Ranking 5 shapes of H₅⁴⁺

Shape I: Sites 1–5 are fixed at (0,1,0), (1,0,1), (1,2,1), (2,1,0) and (3,2,1), in units of 1.8/√3.
Shape II: Sites 1–5 are fixed at (0,1,0), (0,1,2), (1,0,0), (1,1,1) and (2,2,1), in units of 1.8/√2.
Shape III: Sites 1–5 are fixed at (0,0,0), (1,1,1), (2,2,0), (3,3,1) and (4,4,2), in units of 1.8/√3.
Shape IV: Sites 1–5 are fixed at (0,2,1), (1,1,0), (2,0,1), (3,1,0) and (4,2,1), in units of 1.8/√3.
Shape V: Sites 1–5 are fixed at (0,1,0), (0,2,1), (1,0,0), (2,1,0) and (3,1,1), in units of 1.8/√2.
Each site holds a proton. An electron in ℝ³ has H = −½Δ − Σ Zᵢ/rᵢ in atomic units, Zᵢ being the 5 charges and rᵢ its distances to them. How do I, II, III, IV and V rank by the ground energy E, and by E + U with the nuclear repulsion U?

Bounds are rounded outwards (lower ones down, upper ones up). Differences and the percentage come from the printed bounds.

First, each one's point group, its repulsion, and the upper bound from an atomic orbital exp(−Zᵢrᵢ) on the best site:
I (C₁): U = 5/1.8 + 3/√4.32 + 1/√8.64 + 1/√11.88 is in [4.8514, 4.8515]. Site 4 feels the potential 3/1.8 + 1/2.08 ≈ 2.15, and gives E ≤ −2.49.
II (C₁): U = 5/1.8 + 1/√6.48 + 4/√9.72 is in [4.4536, 4.4537]. Site 4 feels the potential 4/1.8 ≈ 2.22, and gives E ≤ −2.55.
III (Cs): U = 4/1.8 + 2/√8.64 + 1/3.6 + 2/√20.52 + 1/√38.88 is in [3.7822, 3.7823]. Site 3 feels the potential 2/1.8 + 1/2.94 + 1/3.6 ≈ 1.73, and gives E ≤ −2.13.
IV (Cs): U = 4/1.8 + 1/√4.32 + 2/√8.64 + 2/√11.88 + 1/√17.28 is in [4.2045, 4.2046]. Site 2 feels the potential 2/1.8 + 1/2.08 + 1/3.45 ≈ 1.88, and gives E ≤ −2.27.
V (C₁): U = 4/1.8 + 1/√6.48 + 3/√9.72 + 2/√16.2 is in [4.0742, 4.0743]. Site 4 feels the potential 2/1.8 + 1/2.55 + 1/3.12 ≈ 1.82, and gives E ≤ −2.22.

By Lieb's monotonicity theorem, E can't fall if none of the 10 distances shrinks.
E(I) ≤ E(IV): sending I's sites 1–5 to IV's 2, 1, 3, 4, 5 stretches R₂₃ from 2.08 to 2.94, R₂₄ from 1.8 to 3.45, R₂₅ from 2.94 to 4.16 and R₃₅ from 2.08 to 2.94.
E(I) ≤ E(V): going from one to the other stretches R₁₄ from 2.08 to 2.55, R₁₅ from 3.45 to 4.02, R₂₃ from 2.08 to 3.12, R₂₄ from 1.8 to 3.12, R₂₅ from 2.94 to 4.02 and R₃₅ from 2.08 to 3.12.
E(IV) ≤ E(III): going from one to the other stretches R₁₄ from 3.45 to 4.53, R₁₅ from 4.16 to 6.24, R₂₄ from 2.08 to 2.94, R₂₅ from 3.45 to 4.53 and R₃₅ from 2.94 to 3.6.

Write E = −k²/2. Relative to −½Δ + k²/2, each k/rᵢ has the eigenvalue 1/n on the nth shell of Sturmians (hydrogen orbitals with exponent k) about its site. Raising these to 1/(N+1) past shell N can only strengthen the attraction, and dropping them only weaken it, so finite matrices enclose E (Birman–Schwinger). The table has these enclosures, and how many of the 10 pairs they order.
N | I | II | III | IV | V | by E | by E+U | time
2 | [−3.19, −2.08] | [−3.12, −1.89] | [−3.00, −1.55] | [−3.06, −1.76] | [−3.02, −1.68] | 0 | 0 | 50 ms
4 | [−2.917, −2.826] | [−2.77, −2.65] | [−2.44, −2.12] | [−2.64, −2.44] | [−2.55, −2.34] | 7 | 5 | 0.1 s
6 | [−2.899, −2.875] | [−2.749, −2.724] | [−2.376, −2.302] | [−2.599, −2.563] | [−2.512, −2.472] | 10 | 10 | 0.3 s
9 | [−2.8925, −2.8849] | [−2.7426, −2.7340] | [−2.362, −2.344] | [−2.591, −2.579] | [−2.503, −2.491] | 10 | 10 | 3.8 s

With the best bounds above, the differences in E are II − I in [0.142, 0.159], IV − II in [0.143, 0.164], V − IV in [0.076, 0.100] and III − V in [0.129, 0.159]. So I < II < IV < V < III. The widest enclosure is 3.4% of the least difference between I and III, 0.5229. The single orbitals wrongly put II below I. The differences in E + U are V − III in [0.132, 0.164], IV − V in [0.030, 0.055], II − IV in [0.085, 0.107] and I − II in [0.239, 0.256]. So III < V < IV < II < I.